Order of two Bloch levels at L in a face-centred cubic lattice with space group Fm3̄

A particle in the infinite continuum has H = −∇² + V, with

V = 6 C₁ + 3 C₂ + 0.8 C₃
C₁ = cos x cos y cos z
C₂ = cos 3x cos y cos z + cyclic
C₃ = cos(4x + 2y) + cos(4x − 2y) + cyclic

Lengths are in units of a/2π and energies of (2πħ/a)²/2m, for a cube of side a. Reciprocal vectors G = (h, j, l) have integer entries that are all even or all odd, and |G|² = h² + j² + l².

At Bloch vector k = (1/2, 1/2, 1/2), sector A is even under (x, y, z) → (−y, −z, −x). Sector B is odd under (−y, −z, −x). Bound their lowest levels, E_A and E_B, and Δ = E_B − E_A. “+ cyclic” adds the two images, under x → y → z → x, of all the terms before it in its sum.

Bounds are rounded outwards (lower ones down, upper ones up), and each term in a sum's upper bound is rounded up. Percentages and bounds on Δ come from the printed numbers.

Term by term V ≥ −(6×1 + 3×3 + 0.8×6) = −19.8, and subdividing the cell proves V ≥ v = −10.3.

Sector A has symmetrized waves of kinetic energy 0.75, 2.75, 4.75, …, of which 15 are needed.

function | kinetic energy t | mean square
f₁ = cos(x/2 + y/2 + z/2) | 0.75 | 1/2
f₂ = cos(3x/2 − y/2 − z/2) + cyclic | 2.75 | 3/2
f₃ = cos(3x/2 + 3y/2 − z/2) + cyclic | 4.75 | 3/2
f₄ = cos(5x/2 + y/2 + z/2) + cyclic | 6.75 | 3/2
f₅ = cos(3x/2 + 3y/2 + 3z/2) | 6.75 | 1/2
f₆ = cos(5x/2 + y/2 − 3z/2) + cyclic | 8.75 | 3/2
f₇ = cos(5x/2 − 3y/2 + z/2) + cyclic | 8.75 | 3/2
f₈ = cos(5x/2 − 3y/2 − 3z/2) + cyclic | 10.75 | 3/2
f₉ = cos(7x/2 − y/2 − z/2) + cyclic | 12.75 | 3/2
f₁₀ = cos(7x/2 + 3y/2 − z/2) + cyclic | 14.75 | 3/2
f₁₁ = cos(7x/2 − y/2 + 3z/2) + cyclic | 14.75 | 3/2
f₁₂ = cos(7x/2 + 3y/2 + 3z/2) + cyclic | 16.75 | 3/2
f₁₃ = cos(7x/2 − 5y/2 − z/2) + cyclic | 18.75 | 3/2
f₁₄ = cos(9x/2 − 3y/2 + z/2) + cyclic | 22.75 | 3/2
f₁₅ = cos(9x/2 + 5y/2 + z/2) + cyclic | 26.75 | 3/2

C₁f₁ = (1/8) f₁ + (1/8) f₂ + (1/8) f₃ + (1/8) f₅
C₂f₁ = (1/8) f₄ + (1/8) f₆ + (1/8) f₇ + (1/8) f₈ + (1/8) f₉ + (1/8) f₁₀ + (1/8) f₁₁ + (1/8) f₁₂
C₃f₁ = (1/2) f₁₀ + (1/2) f₁₃ + (1/2) f₁₄ + (1/2) f₁₅
Vf₁ = 0.75 f₁ + 0.75 f₂ + 0.75 f₃ + 0.375 f₄ + 0.75 f₅ + 0.375 f₆ + 0.375 f₇ + 0.375 f₈ + 0.375 f₉ + 0.775 f₁₀ + 0.375 f₁₁ + 0.375 f₁₂ + 0.4 f₁₃ + 0.4 f₁₄ + 0.4 f₁₅

So f₁ has energy θ = 0.75 + 0.75 = 1.5, and squared couplings (after normalization) w₂ = 0.75²×3 = 1.6875, w₃ = 0.75²×3 = 1.6875, w₄ = 0.375²×3 = 0.421875, w₅ = 0.75² = 0.5625, w₆ = 0.375²×3 = 0.421875, w₇ = 0.375²×3 = 0.421875, w₈ = 0.375²×3 = 0.421875, w₉ = 0.375²×3 = 0.421875, w₁₀ = 0.775²×3 = 1.801875, w₁₁ = 0.375²×3 = 0.421875, w₁₂ = 0.375²×3 = 0.421875, w₁₃ = 0.4²×3 = 0.48, w₁₄ = 0.4²×3 = 0.48 and w₁₅ = 0.4²×3 = 0.48. W = V − v is nonnegative with mean 11.05 in f₁, so Cauchy–Schwarz gives W ≥ |Wf₁⟩⟨Wf₁|/⟨f₁, Wf₁⟩ (Aronszajn). This rank-one term lifts the lowest level of −∇² + v from −9.55 to at least E, for any E between that and the next level, −7.55, at which Σ w/(t + v − E) ≤ 11.05²/(E + 9.55) − 11.05. At E = −7.59 the left side is 1.6875/0.04 + 1.6875/2.04 + 0.984375/4.04 + 0.84375/6.04 + 0.421875/8.04 + 0.421875/10.04 + 2.22375/12.04 + 0.421875/14.04 + 0.48/16.04 + 0.48/20.04 + 0.48/24.04 ≤ 42.188 + 0.828 + 0.244 + 0.140 + 0.053 + 0.043 + 0.185 + 0.031 + 0.030 + 0.024 + 0.020 = 43.786 and the right is at least 51.247, so E_A ≥ −7.59. V averages 1.875 in f₂, so f₁ + u f₂ has energy (1.5 + 4.5 u + 13.875 u²)/(1 + 3 u²), and u = −0.21 gives E_A ≤ 1.04.

Sector B starts at t = 0.75, 2.75, 4.75, …, of which 15 are needed.

function | t | mean square
g₁ = sin(x/2 + y/2 + z/2) | 0.75 | 1/2
g₂ = sin(3x/2 − y/2 − z/2) + cyclic | 2.75 | 3/2
g₃ = sin(3x/2 + 3y/2 − z/2) + cyclic | 4.75 | 3/2
g₄ = sin(5x/2 + y/2 + z/2) + cyclic | 6.75 | 3/2
g₅ = sin(3x/2 + 3y/2 + 3z/2) | 6.75 | 1/2
g₆ = sin(5x/2 + y/2 − 3z/2) + cyclic | 8.75 | 3/2
g₇ = sin(5x/2 − 3y/2 + z/2) + cyclic | 8.75 | 3/2
g₈ = sin(5x/2 − 3y/2 − 3z/2) + cyclic | 10.75 | 3/2
g₉ = sin(7x/2 − y/2 − z/2) + cyclic | 12.75 | 3/2
g₁₀ = sin(7x/2 + 3y/2 − z/2) + cyclic | 14.75 | 3/2
g₁₁ = sin(7x/2 − y/2 + 3z/2) + cyclic | 14.75 | 3/2
g₁₂ = sin(7x/2 + 3y/2 + 3z/2) + cyclic | 16.75 | 3/2
g₁₃ = sin(7x/2 − 5y/2 − z/2) + cyclic | 18.75 | 3/2
g₁₄ = sin(9x/2 − 3y/2 + z/2) + cyclic | 22.75 | 3/2
g₁₅ = sin(9x/2 + 5y/2 + z/2) + cyclic | 26.75 | 3/2

C₁g₁ = −(1/8) g₁ + (1/8) g₂ + (1/8) g₃ + (1/8) g₅
C₂g₁ = −(1/8) g₄ − (1/8) g₆ − (1/8) g₇ − (1/8) g₈ + (1/8) g₉ + (1/8) g₁₀ + (1/8) g₁₁ + (1/8) g₁₂
C₃g₁ = −(1/2) g₁₀ − (1/2) g₁₃ + (1/2) g₁₄ + (1/2) g₁₅
Vg₁ = −0.75 g₁ + 0.75 g₂ + 0.75 g₃ − 0.375 g₄ + 0.75 g₅ − 0.375 g₆ − 0.375 g₇ − 0.375 g₈ + 0.375 g₉ − 0.025 g₁₀ + 0.375 g₁₁ + 0.375 g₁₂ − 0.4 g₁₃ + 0.4 g₁₄ + 0.4 g₁₅

Here θ = 0.75 − 0.75 = 0, and w₂ = 0.75²×3 = 1.6875, w₃ = 0.75²×3 = 1.6875, w₄ = 0.375²×3 = 0.421875, w₅ = 0.75² = 0.5625, w₆ = 0.375²×3 = 0.421875, w₇ = 0.375²×3 = 0.421875, w₈ = 0.375²×3 = 0.421875, w₉ = 0.375²×3 = 0.421875, w₁₀ = 0.025²×3 = 0.001875, w₁₁ = 0.375²×3 = 0.421875, w₁₂ = 0.375²×3 = 0.421875, w₁₃ = 0.4²×3 = 0.48, w₁₄ = 0.4²×3 = 0.48 and w₁₅ = 0.4²×3 = 0.48. Now W has mean 9.55, and E = −7.6 lies between −9.55 and −7.55. The sum is 1.6875/0.05 + 1.6875/2.05 + 0.984375/4.05 + 0.84375/6.05 + 0.421875/8.05 + 0.421875/10.05 + 0.42375/12.05 + 0.421875/14.05 + 0.48/16.05 + 0.48/20.05 + 0.48/24.05 ≤ 33.750 + 0.824 + 0.244 + 0.140 + 0.053 + 0.042 + 0.036 + 0.031 + 0.030 + 0.024 + 0.020 = 35.194, against 9.55²/1.95 − 9.55 ≥ 37.22, so E_B ≥ −7.6. V averages −1.875 in g₂, so g₁ + u g₂ has energy (4.5 u + 2.625 u²)/(1 + 3 u²), and u = −0.41 gives E_B ≤ −0.93.

So far −8.64 ≤ Δ ≤ 6.66, which leaves the order open. Now let P project on a sector's n functions of least kinetic energy, listed above or not. Ritz's upper bound ignores the rest. Schur's lower bound keeps the couplings to them, but lowers V to −10.3 among them. Aronszajn's lowers W = V + 10.3 ≥ 0 to WP(PWP)⁻¹PW, and also bounds the second level, which Temple's inequality needs.

sector | n | Ritz (upper) | Schur | Aronszajn | Temple | (upper − best lower)/splitting | time
A | 1 | 1.50 | −7.77 | −7.59 | no bound | 256% | 4 ms
A | 3 | 0.90 | −4.59 | −3.72 | no bound | 130% | 4 ms
A | 7 | 0.83 | −0.48 | −0.14 | no bound | 27% | 5 ms
A | 17 | 0.501 | 0.407 | 0.414 | −0.023 | 2.4% | 6 ms
A | 40 | 0.4503 | 0.4491 | 0.4491 | 0.4338 | 0.034% | 12 ms
A | 94 | 0.449450 | 0.449362 | 0.449363 | 0.447278 | 0.0024% | 33 ms
A | 208 | 0.44937492 | 0.44937484 | 0.44937483 | 0.44937162 | 2.2×10⁻⁶% | 0.1 s
B | 1 | 0.00 | −7.82 | −7.60 | no bound | 214% | 4 ms
B | 3 | −1.60 | −5.55 | −4.61 | no bound | 85% | 4 ms
B | 7 | −2.60 | −3.69 | −3.43 | −4.48 | 23% | 4 ms
B | 17 | −3.066 | −3.132 | −3.125 | −3.292 | 1.7% | 6 ms
B | 40 | −3.1072 | −3.1086 | −3.1085 | −3.1173 | 0.037% | 10 ms
B | 94 | −3.108239 | −3.108286 | −3.108285 | −3.108888 | 0.0013% | 28 ms

Hence −3.55765992 ≤ Δ ≤ −3.55761384, and B is lower. Among all the levels at this k (uncertified), E_A is band 2 and E_B is band 1.

First-order perturbation theory gives Δ = −1.5. Second order gives 1.5 − 1.6875/2 − 1.6875/4 − 0.984375/6 − 0.84375/8 − 0.421875/10 − 0.421875/12 − 2.22375/14 − 0.421875/16 − 0.48/18 − 0.48/22 − 0.48/26 ≈ −0.365 for A, which is provably too low, by about 23% of |Δ|. For B it gives 0 − 1.6875/2 − 1.6875/4 − 0.984375/6 − 0.84375/8 − 0.421875/10 − 0.421875/12 − 0.42375/14 − 0.421875/16 − 0.48/18 − 0.48/22 − 0.48/26 ≈ −1.736, which is provably too high, by about 39% of |Δ|.

Against E_B ≈ −3.108, at n = 7 the Ritz value, −2.604, is 0.504 too high and the Schur bound, −3.683, is 0.575 too low. The omitted part of the state has mean kinetic energy 13 and mean potential −4 (uncertified), where the bound assumes −10.3. Giving every omitted function the least of their kinetic energies, 10.75, makes the Schur bound −4.145, which multiplies its error by 1.8. Using the floor −19.8 instead makes the Schur bound −9.424, which multiplies its error by 11.